Classical Heisenberg spins on the breathing pyrochlore lattice, with J₁, J₂ and J₄

The infinite breathing pyrochlore lattice has sites (0,0,0), (2,2,0), (2,0,2), (0,2,2), repeated with periods (5,5,0), (5,0,5) and (0,5,5), with metric R² = x² + y² + z². Each site has a classical unit vector S in three dimensions, and H = Σ J Sᵢ·Sⱼ, counting each pair once, with couplings labelled by symmetry class.

class | R² | example | pairs per site
1 | 8 | (0,0,0) to (2,2,0) | 3/2
2 | 18 | (−3,−3,0) to (0,0,0) | 3/2
4 | 50 | (0,0,0) to (−5,5,0) | 3

Bound the ground-state energy per site, E₀, for (J₁, J₂, J₄) = (−4, 1, −1), (−6, 5, 6), (6, −1, 1) and (12, 7, 4).

The Luttinger–Tisza method relaxes |S| = 1 on every site to ⟨|S|²⟩ = 1 on average. The energy is then a quadratic form in Fourier modes, so E₀ ≥ min λ(k), where λ is the lowest eigenvalue of Λ = ½ Σ J e^(ik·r), summed over the separations r from one sublattice to another. Here k·r = ux + vy + wz, and the sublattices are those of (0,0,0), (0,2,2), (2,0,2) and (2,2,0). The nonzero upper entries are
Λ₁₁ = J₄(cos(5u−5w) + cos(5u−5v) + cos(5v−5w))
Λ₁₂ = (1/2)J₁ e^(i(2v+2w)) + (1/2)J₂ e^(i(−3v−3w))
Λ₁₃ = (1/2)J₁ e^(i(2u+2w)) + (1/2)J₂ e^(i(−3u−3w))
Λ₁₄ = (1/2)J₁ e^(i(2u+2v)) + (1/2)J₂ e^(i(−3u−3v))
Λ₂₂ = J₄(cos(5u+5v) + cos(5u+5w) + cos(5v−5w))
Λ₂₃ = (1/2)J₁ e^(i(2u−2v)) + (1/2)J₂ e^(i(−3u+3v))
Λ₂₄ = (1/2)J₁ e^(i(2u−2w)) + (1/2)J₂ e^(i(−3u+3w))
Λ₃₃ = J₄(cos(5u+5v) + cos(5u−5w) + cos(5v+5w))
Λ₃₄ = (1/2)J₁ e^(i(2v−2w)) + (1/2)J₂ e^(i(−3v+3w))
Λ₄₄ = J₄(cos(5u+5w) + cos(5u−5v) + cos(5v+5w))

Symmetric points of the zone, with some exact eigenvalues, are:
k₁ = (0°, 0°, 0°): (6J₄ − J₁ − J₂)/2 (×3), (3J₁ + 3J₂ + 6J₄)/2
k₂ = (36°, 0°, 0°): (−J₁ − J₂ − 2J₄)/2 (×2), (3J₁ − J₂ − 2J₄)/2, (3J₂ − J₁ − 2J₄)/2
k₃ = (36°, 18°, 0°): (−J₁ − J₂ − 2J₄)/2 (×2), (3J₁ − J₂ − 2J₄)/2, (3J₂ − J₁ − 2J₄)/2
k₄ = (18°, 18°, 18°): (−J₁ − J₂ − 2J₄)/2 (×2), and two more

For (−4, 1, −1), in terms of each class's mean C = ⟨Sᵢ·Sⱼ⟩, the energy per site is E = −6C₁ + (3/2)C₂ − 3C₄ ≥ −21/2. A squared sum of the spins a, b, c, … of a cluster is never negative, and averaging it over the cluster's symmetry images constrains these means. Brackets give the classes of its pairs.
On the 4-site cluster a (−3,0,−3), b (0,0,0), c (−5,5,0), d (0,2,2) [bd in class 1; ab in 2; ac, ad, cd in a further class 3, with R² = 38; bc in 4], ⟨|a + 3b − 2c − 2d|²⟩ = 18 − 12C₁ + 6C₂ − 12C₄, so L₁ = 3 − 2C₁ + C₂ − 2C₄ ≥ 0. So E + 15/2 = (3/2)L₁ + 3(1 − C₁) ≥ 0.
In floating point, λ = −15/2, −11/2, −11/2, −6.8589 at the symmetric points. The least found is −15/2, at k₁.
Collinear spins at azimuth k·r + φ on the site at r (one φ for each sublattice), with k = (0°, 0°, 0°), φ = (0°, 0°, 0°, 0°), all at polar angle 90° (as whenever none is given), have C = (1, 1, 1) and E = −15/2. So E₀ = −15/2. Relative to the size of the upper bound, the gaps were 40% (bonds) and 0 (squares).

For (−6, 5, 6), E = −9C₁ + (15/2)C₂ + 18C₄ ≥ −69/2.
On the regular tetrahedron a (0,−3,−3), b (−3,0,−3), c (−3,−3,0), d (0,0,0) [all pairs in class 2], ⟨|a + b + c + d|²⟩ = 4 + 12C₂, so L₂ = 1 + 3C₂ ≥ 0.
On a (0,−3,−3), b (−3,0,−3), c (−5,2,−3), d (−3,−3,0), e (0,0,0), f (−5,−3,2), g (0,2,2) [bc, df, eg in 1; ab, ad, ae, bd, be, de in 2; bf, bg, cd, ce, dg, ef in 3; cf, cg, fg in 4; ac, af, ag in a further class 4′, with R² = 50], ⟨|a − b + 2c − d − e + 2f + 2g|²⟩ = 16 − 12C₁ + 24C₄ − 24C₃ + 12C₄′, so 4 − 3C₁ + 6C₄ − 6C₃ + 3C₄′ ≥ 0. On a (0,0,0), b (2,2,0), c (5,5,0), d (2,0,2), e (0,2,2), f (5,0,5), g (0,5,5) [ab, ad, ae, bd, be, de in 1; bc, df, eg in 2; bf, bg, cd, ce, dg, ef in 3; cf, cg, fg in 4; ac, af, ag in 4′], ⟨|b + 2c + d + e + 2f + 2g − a|²⟩ = 16 + 12C₂ + 24C₄ + 24C₃ − 12C₄′, so 4 + 3C₂ + 6C₄ + 6C₃ − 3C₄′ ≥ 0. Adding these two cancels C₃ and C₄′ and leaves L₃ = 8 − 3C₁ + 3C₂ + 12C₄ ≥ 0. So E + 35/2 = L₂ + (3/2)L₃ + (9/2)(1 − C₁) ≥ 0.
Here λ = 33/2, −35/2, −35/2, −10.2162 at the symmetric points. The least found is −35/2, at k₂ and k₃.
Collinear spins with k = (0°, 0°, 36°), φ = (0°, −72°, −72°, 0°) have C = (1, −1/3, −1/3) and E = −35/2. So E₀ = −35/2. The gaps were 97% (bonds) and 0 (squares). The lower bound used only ⟨|S|²⟩ = 1, so it holds for every mode. The uniform mode has eigenvalue 33/2, so at magnetization M, E ≥ −35/2 + 34M², and a field h ≥ 68, which adds −hM, saturates the spins.

For (6, −1, 1), E = 9C₁ − (3/2)C₂ + 3C₄ ≥ −27/2.
On the regular tetrahedron a (0,0,0), b (2,2,0), c (2,0,2), d (0,2,2) [all pairs in class 1], ⟨|a + b + c + d|²⟩ = 4 + 12C₁, so L₄ = 1 + 3C₁ ≥ 0.
On a (0,−3,−3), b (5,2,−3), c (0,0,0), d (2,2,0), e (5,−3,2), f (2,0,2) [cd, cf, df in 1; ac, bd, ef in 2; ad, af, bc, bf, ce, de in 3; ab, ae, be in 4], ⟨|c + d + f − a − b − e|²⟩ = 6 + 6C₁ − 6C₂ + 6C₄ − 12C₃, so 1 + C₁ − C₂ + C₄ − 2C₃ ≥ 0. On a (−3,0,−3), b (−5,2,−3), c (−3,−3,0), d (0,0,0), e (−5,−3,2), f (0,2,2) [ab, ce, df in 1; ac, ad, cd in 2; ae, af, bc, bd, cf, de in 3; be, bf, ef in 4], ⟨|a + 3b + c + d + 3e + 3f|²⟩ = 30 + 18C₁ + 6C₂ + 54C₄ + 36C₃, so 5 + 3C₁ + C₂ + 9C₄ + 6C₃ ≥ 0. Adding these two with weights 3 and 1 cancels C₃ and leaves 8 + 6C₁ − 2C₂ + 12C₄ ≥ 0, or L₅ = 4 + 3C₁ − C₂ + 6C₄ ≥ 0. So E + 11/2 = (5/2)L₄ + (1/2)L₅ + (1 − C₂) ≥ 0.
Here λ = 1/2, −11/2, −11/2, −7/2 at the symmetric points. The least found is −11/2, at k₂ and k₃.
Collinear spins with k = (0°, 0°, 36°), φ = (0°, 108°, 108°, 0°) have C = (−1/3, 1, −1/3) and E = −11/2. So E₀ = −11/2. The gaps were 145% (bonds) and 0 (squares).

For (12, 7, 4), E = 18C₁ + (21/2)C₂ + 12C₄ ≥ −81/2.
On (0,0,0), (−5,5,0), (−5,0,5) [all pairs in class 4], ⟨|a + b + c|²⟩ = 3 + 6C₄, so L₆ = 1 + 2C₄ ≥ 0. So E + 31/2 = (7/2)L₂ + 6L₄ + 6L₆ ≥ 0.
Here λ = 5/2, −27/2, −27/2, −27/2 at the symmetric points. The least found is −31/2, at k = (24°, 24°, 0°). The eigenvector there would need |S|² = (0, 2, 2, 0) on the sublattices.
Coplanar spins with k = (0°, 0°, −36°), φ = (0°, 0°, 180°, 180°) have C = (−1/3, −1/3, −1/3) and E = −27/2. So −31/2 ≤ E₀ ≤ −27/2. The gaps were 200% (bonds) and 15% (squares).